An off-centre donor in a parabolic well and a perpendicular magnetic field

The confinement has ω_z = 2, and B = 1 lies along z. In effective atomic units and without spin, H = ½(p + A)² + 2(z − 1)² − 1/r, with A = (−½y, ½x, 0). Enclose E, the lowest level with L_z = m = 0, in the 3D continuum.

Bounds, including intermediate ones, are rounded outwards (lower ones down, upper ones up). Gaps and percentages come from the printed numbers.

In this sector H = H₀ − 1/r with H₀ = ½p² + 0.125ρ² + 2z² − 4z + 2, where ρ² = x² + y². Its transverse frequency is 0.5. Its spectrum in the sector starts at E₀ = 0.5 + 0.5·2 = 1.5.

Dropping the harmonic terms leaves the Coulomb level n = 1, so E ≥ −1/2. By the diamagnetic inequality, 0.305(p + A)² − 1/r ≥ −0.5/0.61. The rest of H is at least 0.8194, so E ≥ −0.0003. Giving 0.315p² to the attraction puts its level n = 1 at −0.5/0.63. Then H₀ − 0.315p² starts at 1.5·√0.37 ≥ 0.9124. Together, E ≥ 0.1187. From above, the trial function e^(−λr) with nℓ = 1s has ⟨H⟩ = 0.5λ² − λ + 2 + 2.25/λ², and λ = 1.8 gives E ≤ 2.5145.

To prove E ≥ ε, show that H − ε has no negative eigenvalue. For a share t of the kinetic energy, write H − ε = [t(p² + λ²)/2 − 1/r] + W. The bracket is diagonal in the Sturmians, which are Coulomb functions with the common exponent λ and ⟨1/r⟩ = 1. Its entries are tλn − 1, with n = radial nodes + ℓ + 1, so only the first few are negative. If W ≥ 0, then W ≥ WP(PWP)⁻¹PW for any projector P (Aronszajn), and with P on a few Sturmians that leaves a finite matrix. For one function φ, with w = ⟨s, Wφ⟩ on each Sturmian s, the determinant changes sign, so that one negative eigenvalue is lifted, if ⟨φ, Wφ⟩ + Σw²/(tλn − 1) < 0. Sturmians left out of a table have w = 0.

Take t = 0.252, λ = 2.5 and ε = 0.5. Then H₀ − 0.126p² starts at 1.5·√0.748 ≥ 1.2973. That is at least ε + tλ²/2 = 1.2875, so W ≥ 0. For the single Sturmian φ with nℓ = 1s,
  Wφ = [1.87/r − 1.625 + 0.125ρ² + 2z² − 4z]φ.
The table has each operator's element between s and φ at λ = 1. By scaling, w is their sum with the weights −1.625/2.5 = −0.65, 0.125/2.5³ = 0.008, 2/2.5³ = 0.128 and −4/2.5² = −0.64, plus 1.87 for s = φ.
s (nℓ) | overlap | ρ² | z² | z | w | tλn − 1 | w²/(tλn − 1)
1s | 1 | 2 | 1 | 0 | 1.364 | −0.37 | −5.028
2s | −√2/2 | −3√2 | −3√2/2 | 0 | 0.1541 | 0.26 | 0.09133
2p | 0 | 0 | 0 | √2 | −0.9051 | 0.26 | 3.151
3s | 0 | 2√3 | √3 | 0 | 0.2494 | 0.89 | 0.06989
3p | 0 | 0 | 0 | −√2/2 | 0.4525 | 0.89 | 0.2301
3d | 0 | −√6 | √6 | 0 | 0.2939 | 0.89 | 0.09705
4s | 0 | −1 | −1/2 | 0 | −0.07200 | 1.52 | 0.0034
4d | 0 | 1 | −1 | 0 | −0.1200 | 1.52 | 0.0095
The last column and ⟨φ, Wφ⟩ = 1.364 add up to −0.012 < 0. That lifts the bracket's only negative entry, so E ≥ 0.5.

A mixture φ = Σ c·s does better, at t = 0.29, λ = 2 and ε = 0.651. Then H₀ − 0.145p² starts at 1.5·√0.71 ≥ 1.2639. That covers ε + tλ²/2 = 1.231. With ⟨X⟩ for ⟨s, Xφ⟩ at λ = 2,
  w = ⟨s, Wφ⟩ = 1.42·n·c − 0.651⟨1⟩ + 0.125⟨ρ²⟩ + 2⟨z²⟩ − 4⟨z⟩.
s (nℓ) | c | ⟨1⟩ | ⟨ρ²⟩ | ⟨z²⟩ | ⟨z⟩ | w | tλn − 1 | w²/(tλn − 1)
1s | 10 | 5.35355 | 3.03033 | 1.51517 | 1.06066 | 9.8813 | −0.42 | −232.48
2s | −1 | −4.53553 | −7.05330 | −3.52665 | −2.25000 | 1.1777 | 0.16 | 8.6686
2p | 3 | 3.0000 | 2.2500 | 3.3750 | 4.2855 | −3.5438 | 0.16 | 78.491
3s | 0 | 0.612372 | 6.77962 | 3.38981 | 1.83712 | −0.12006 | 0.74 | 0.0195
3p | 0 | −1.50000 | −3.37500 | −5.06250 | −2.76777 | 1.5007 | 0.74 | 3.0434
3d | 0 | 0 | −4.14439 | 4.14439 | 2.59808 | −2.6216 | 0.74 | 9.2875
4s | 0 | 0 | −2.8410 | −1.4205 | −0.53033 | −1.0748 | 1.32 | 0.87515
4p | 0 | 0 | 2.1345 | 3.2018 | 0.39528 | 5.0893 | 1.32 | 19.622
4d | 0 | 0 | 2.31066 | −2.31066 | −1.06066 | −0.089848 | 1.32 | 0.00612
4f | 0 | 0 | −2.8460 | 2.8460 | 0 | 5.3363 | 1.32 | 21.573
5s | 0 | 0 | 0.39528 | 0.19764 | 0 | 0.44469 | 1.9 | 0.104
5p | 0 | 0 | −0.50312 | −0.75467 | 0 | −1.5722 | 1.9 | 1.3010
5d | 0 | 0 | −0.33072 | 0.33072 | 0 | 0.62010 | 1.9 | 0.202
5f | 0 | 0 | 1.0062 | −1.0062 | 0 | −1.8866 | 1.9 | 1.8733
Here Σ cw = 87.00 and the last column sums to −87.41. Their total is negative, so E ≥ 0.651.

Now P takes all Sturmians with n ≤ N. The upper bound is Rayleigh–Ritz's in the same shells, with its own λ, and both are checked in interval arithmetic.
N | functions | λ | t | lower | upper | gap/binding | seconds, given λ
1 | 1 | 2.5 | 0.252 | 0.50 | 2.6 | 2.7 | 0.01
2 | 3 | 2.3 | 0.235 | 0.686 | 1.01 | 0.42 | 0.01
3 | 6 | 2.9 | 0.16 | 0.701 | 0.83 | 0.17 | 0.01
5 | 15 | 2.9 | 0.1568 | 0.7177 | 0.737 | 0.025 | 0.02
7 | 28 | 2.9 | 0.1565 | 0.71955 | 0.7226 | 0.0039 | 0.02
10 | 55 | 2.9 | 0.1564 | 0.720053 | 0.72028 | 2.9e-4 | 0.04
14 | 105 | 4 | 0.08895 | 0.7201036 | 0.7201098 | 7.9e-6 | 0.09
20 | 210 | 5 | 0.0588 | 0.720108216 | 0.720108280 | 8.2e-8 | 0.2
The binding energy obeys 0.779891720 ≤ E₀ − E ≤ 0.779891784, and relative gaps use its lower end. The earlier lower bounds fall short of the best upper one by 156% (free atom), 92% (diamagnetic inequality), 77% (shared kinetic energy), 28% (one-function projection) and 8.9% (mixture).

Keeping only the lowest angular momenta, at N = 10 and the same λ, with t searched afresh:
max ℓ | its weight in ψ at N = 20 (uncertified) | lower | upper
0 | 0.5905 | 0.50 | 2.5
1 | 0.3726 | 0.696 | 0.90
2 | 0.0168 | 0.7168 | 0.778
3 | 0.0146 | 0.7181 | 0.751
4 | 0.0045 | 0.71987 | 0.7253

The best Ritz function's moments (uncertified), with the first trial's in brackets, are ⟨1/r⟩ ≈ 0.900 (1.80), ⟨ρ²⟩ ≈ 1.30 (0.617), ⟨z²⟩ ≈ 1.01 (0.309) and ⟨z⟩ ≈ 0.863 (0).

Other levels, bounded the same way:
sector | level | lower | upper | level − E ≥ | ≤
m = −1 | 1 | 0.97525 | 0.97529 | 0.25514 | 0.25519
m = −2 | 1 | 1.07756 | 1.07757 | 0.35745 | 0.35747
m = −3 | 1 | 1.13705 | 1.13706 | 0.41694 | 0.41696

The sector's lowest level of H + gz is concave in g, and its slope is the mean ⟨z⟩. So the chords between lower bounds at ±g and E ≤ 0.720108280 enclose that mean.
g | lower at g | lower at −g | mean ≥ | ≤
1 | 1.447369209 | −0.282800068 | 0.72 | 1.01
0.1 | 0.804977125 | 0.632461632 | 0.848 | 0.877
0.01 | 0.728719854 | 0.711468798 | 0.8611 | 0.8640